Classical Heisenberg spins on the fcc lattice of corners and face centres, with J₁, J₁′, J₂′ and J₂″

The infinite fcc lattice of corners and face centres consists of the integer points (x, y, z) with no odd coordinate (type A) or two (type B), with metric R² = x² + y² + z². Each site has a classical unit vector S in three dimensions, and H = Σ J Sᵢ·Sⱼ, counting each pair once, with couplings labelled by symmetry class.

class | R² | example | pairs per site
1 | 2 | (0,0,0) to (1,1,0), A–B | 3
1′ | 2 | (1,1,0) to (1,0,1), B–B | 3
2′ | 4 | (0,0,0) to (2,0,0), A–A | 3/4
2″ | 4 | (0,1,1) to (2,1,1), B–B, ends share no class-1 neighbours | 3/4

Bound the ground-state energy per site, E₀, for (J₁, J₁′, J₂′, J₂″) = (10, 5, 8, −8), (−10, 3, 2, 6), (−8, −1, 8, 5) and (8, 1, 6, −3).

Decimal bounds are rounded outwards (lower ones down, upper ones up). Gaps come from the printed bounds.

The Luttinger–Tisza method relaxes |S| = 1 on every site to ⟨|S|²⟩ = 1 on average. The energy is then a quadratic form in Fourier modes, so E₀ ≥ min λ(k), where λ is the lowest eigenvalue of Λ = ½ Σ J e^(ik·r), summed over the separations r from one sublattice to another. Here k·r = ux + vy + wz, and the sublattices are those of (0,0,0), (0,1,1), (1,0,1) and (1,1,0). The nonzero upper entries are
Λ₁₁ = J₂′(cos 2u + cos 2v + cos 2w)
Λ₁₂ = 2J₁ cos v cos w
Λ₁₃ = 2J₁ cos u cos w
Λ₁₄ = 2J₁ cos u cos v
Λ₂₂ = J₂″ cos 2u
Λ₂₃ = 2J₁′ cos u cos v
Λ₂₄ = 2J₁′ cos u cos w
Λ₃₃ = J₂″ cos 2v
Λ₃₄ = 2J₁′ cos v cos w
Λ₄₄ = J₂″ cos 2w

Symmetric points of the zone, with some exact eigenvalues, are:
k₁ = (0°, 0°, 0°): J₂″ − 2J₁′ (×2), and two more
k₂ = (90°, 0°, 0°): J₂″ − 2J₁′, 2J₁′ + J₂″, and two more
k₃ = (90°, 90°, 0°): −J₂″ (×2), −J₂′, J₂″
k₄ = (90°, 90°, 90°): −3J₂′, −J₂″ (×3)

For (10, 5, 8, −8), in terms of each class's mean C = ⟨Sᵢ·Sⱼ⟩, the energy per site is E = 30C₁ + 15C₁′ + 6C₂′ − 6C₂″ ≥ −57. A squared sum of the spins a, b, c, … of a cluster is never negative, and averaging it over the cluster's symmetry images constrains these means. Brackets give the classes of its pairs. Elaborate squares can do better than simple ones, but are listed only where they match the best bound from λ.
On the 5-site cluster a (0,0,0), b (2,0,0), c (1,1,0), d (1,0,1), e (0,1,1) [ac, ad, ae, bc, bd in class 1; cd, ce, de in 1′; ab in 2′; be in a further class 3, with R² = 6], ⟨|a + b + c + d + e|²⟩ = 5 + 10C₁ + 6C₁′ + 2C₂′ + 2C₃ ≥ 0. On the 6-site cluster a (0,0,0), b (2,0,0), c (1,1,0), d (1,0,1), e (0,1,1), f (1,2,1) [ac, ad, ae, bc, bd in 1; cd, ce, cf, de, ef in 1′; ab in 2′; df in 2″; af, be, bf in 3], ⟨|a + b + c + 2d + e − f|²⟩ = 9 + 14C₁ + 6C₁′ + 2C₂′ − 4C₂″ − 2C₃ ≥ 0. Adding these two cancels C₃ and leaves 14 + 24C₁ + 12C₁′ + 4C₂′ − 4C₂″ ≥ 0, or L₁ = 7 + 12C₁ + 6C₁′ + 2C₂′ − 2C₂″ ≥ 0. So E + 39/2 = (5/2)L₁ + (1 + C₂′) + (1 − C₂″) ≥ 0.
In floating point, λ = −18, −18, −8, −24 at the symmetric points. The least found is −24, at k₄. That is weaker than the bound so far. The eigenvector at (90°, 90°, 90°) would need |S|² = (4, 0, 0, 0) on the sublattices.
Lyons and Kaplan fix ⟨|S|²⟩ on each type of site, so a shift of Λ’s diagonal that sums to zero costs unit spins nothing. Adding 9/2 on A and −3/2 on B lifts the least λ to −39/2, at k₁, k₂ and k₄.
Coplanar spins at azimuth k·r + φ on the site at r (one φ for each sublattice), with k = (0°, 0°, 0°), φ = (0°, 180°, 120°, −120°), all at polar angle 90° (as whenever none is given), have C = (−2/3, 1/6, 1, 1) and E = −35/2. Coplanar spins with k = (90°, 90°, 90°), φ = (0°, 0°, 0°, 180°) and polar angles (114.6°, 180°, 0°, 0°) have C = (−0.13876, −1/3, −0.65342, 1) and E ≤ −19.0833. Noncoplanar spins with periods (2,2,0), (2,0,2), (0,2,2), pointing along [0,−1,1] at (0,0,0); [0,1,−1] at (2,0,0); [0,−1,−1] at (1,1,0), (3,1,0); [1,0,1] at (1,0,1), (3,0,1); [−1,1,0] at (0,1,1), (2,1,1), have C = (0, −1/2, −1, 1) and E = −39/2. So E₀ = −39/2. Relative to the size of the upper bound, the gaps were 192% (bonds) and 0 (squares).

For (−10, 3, 2, 6), E = −30C₁ + 9C₁′ + (3/2)C₂′ + (9/2)C₂″ ≥ −45.
On the regular tetrahedron a (0,0,0), b (1,1,0), c (1,0,1), d (0,1,1) [ab, ac, ad in 1; bc, bd, cd in 1′], L₂ = ⟨|b + c + d − 2a|²⟩ = 7 − 12C₁ + 6C₁′ ≥ 0.
On the tetrahedron a (0,0,0), b (2,0,0), c (1,1,0), d (1,0,1) [ac, ad, bc, bd in 1; cd in 1′; ab in 2′], ⟨|a + b − c − d|²⟩ = 4 − 8C₁ + 2C₁′ + 2C₂′, so L₃ = 2 − 4C₁ + C₁′ + C₂′ ≥ 0.
On the square a (1,0,1), b (0,1,1), c (2,1,1), d (1,2,1) [ab, ac, bd, cd in 1′; ad, bc in 2″], ⟨|a − b − c + d|²⟩ = 4 − 8C₁′ + 4C₂″, so L₄ = 1 − 2C₁′ + C₂″ ≥ 0. So E + 43/2 = 2L₂ + (3/2)L₃ + (9/4)L₄ + (9/4)(1 + C₂″) ≥ 0.
Here λ = −23.1568, −22.3961, −6, −6 at the symmetric points. The least found is −23.1568, at k₁. That is weaker than the bound so far. The eigenvector at (0°, 0°, 0°) would need |S|² = (2.341, 0.553, 0.553, 0.553) on the sublattices.
Adding 1131/100 on A and −377/100 on B lifts the least λ to −21.3205, at k₂. A grid of N steps along each reciprocal period misses at most B(2π/N)²/8, where B sums bounds on Λ's second derivatives in those phases. With B = 36, the grid N = 8192 (refined only where needed, in interval arithmetic) has the least λ = −21.3205, and so proves E₀ ≥ −21.3206, in 0.5 s.
Collinear spins with k = (0°, 0°, 0°), φ = (0°, 0°, 0°, 0°) have C = (1, 1, 1, 1) and E = −15. Coplanar spins with k = (90°, 0°, 0°), φ = (180°, 180°, 180°, 0°) and polar angles (24.2°, 72.4°, 0°, 0°) have C = (0.830258, 0.534913, 0.887975, 0.394285) and E ≤ −16.9872. Noncoplanar spins, optimized in the 32-site cell with periods (4,0,0), (0,4,0), (0,0,4) (directions not listed), have C = (0.57735, 0, 0.33333, −1) and E ≤ −21.3205. So −21.3206 ≤ E₀ ≤ −21.3205. The gaps were 111% (bonds), 0.84% (squares) and 0.00047% (Lyons–Kaplan, all from the grid and rounding).

For (−8, −1, 8, 5), E = −24C₁ − 3C₁′ + 6C₂′ + (15/4)C₂″ ≥ −147/4. Better, E + 69/4 = 6L₃ + (9/2)L₄ + (3/4)(1 − C₂″) ≥ 0.
Here λ = −17.5042, −15.7699, −8, −24 at the symmetric points. The least found is −24, at k₄. That is weaker than the bound so far. The eigenvector at (90°, 90°, 90°) would need |S|² = (4, 0, 0, 0) on the sublattices.
Adding 27/4 on A and −9/4 on B lifts the least λ to −69/4, at k₁ and k₄.
Collinear spins with k = (0°, 0°, 0°), φ = (0°, 0°, 0°, 0°) have C = (1, 1, 1, 1) and E = −69/4. So E₀ = −69/4. The gaps were 113% (bonds) and 0 (squares).

For (8, 1, 6, −3), E = 24C₁ + 3C₁′ + (9/2)C₂′ − (9/4)C₂″ ≥ −135/4.
On the sites of L₃, ⟨|a + b + c + d|²⟩ = 4 + 8C₁ + 2C₁′ + 2C₂′, so L₅ = 2 + 4C₁ + C₁′ + C₂′ ≥ 0. So E + 75/4 = 6L₅ + 3(1 − C₁′) + (3/2)(1 − C₂′) + (9/4)(1 − C₂″) ≥ 0.
Here λ = −19.4871, −11.5702, −6, −18 at the symmetric points. The least found is −19.4871, at k₁. That is weaker than the bound so far. The eigenvector at (0°, 0°, 0°) would need |S|² = (1.414, 0.862, 0.862, 0.862) on the sublattices.
Adding 45/4 on A and −15/4 on B lifts the least λ to −75/4, at k₁.
Collinear spins with k = (0°, 0°, 0°), φ = (0°, 180°, 180°, 180°) have C = (−1, 1, 1, 1) and E = −75/4. So E₀ = −75/4. The gaps were 80% (bonds) and 0 (squares).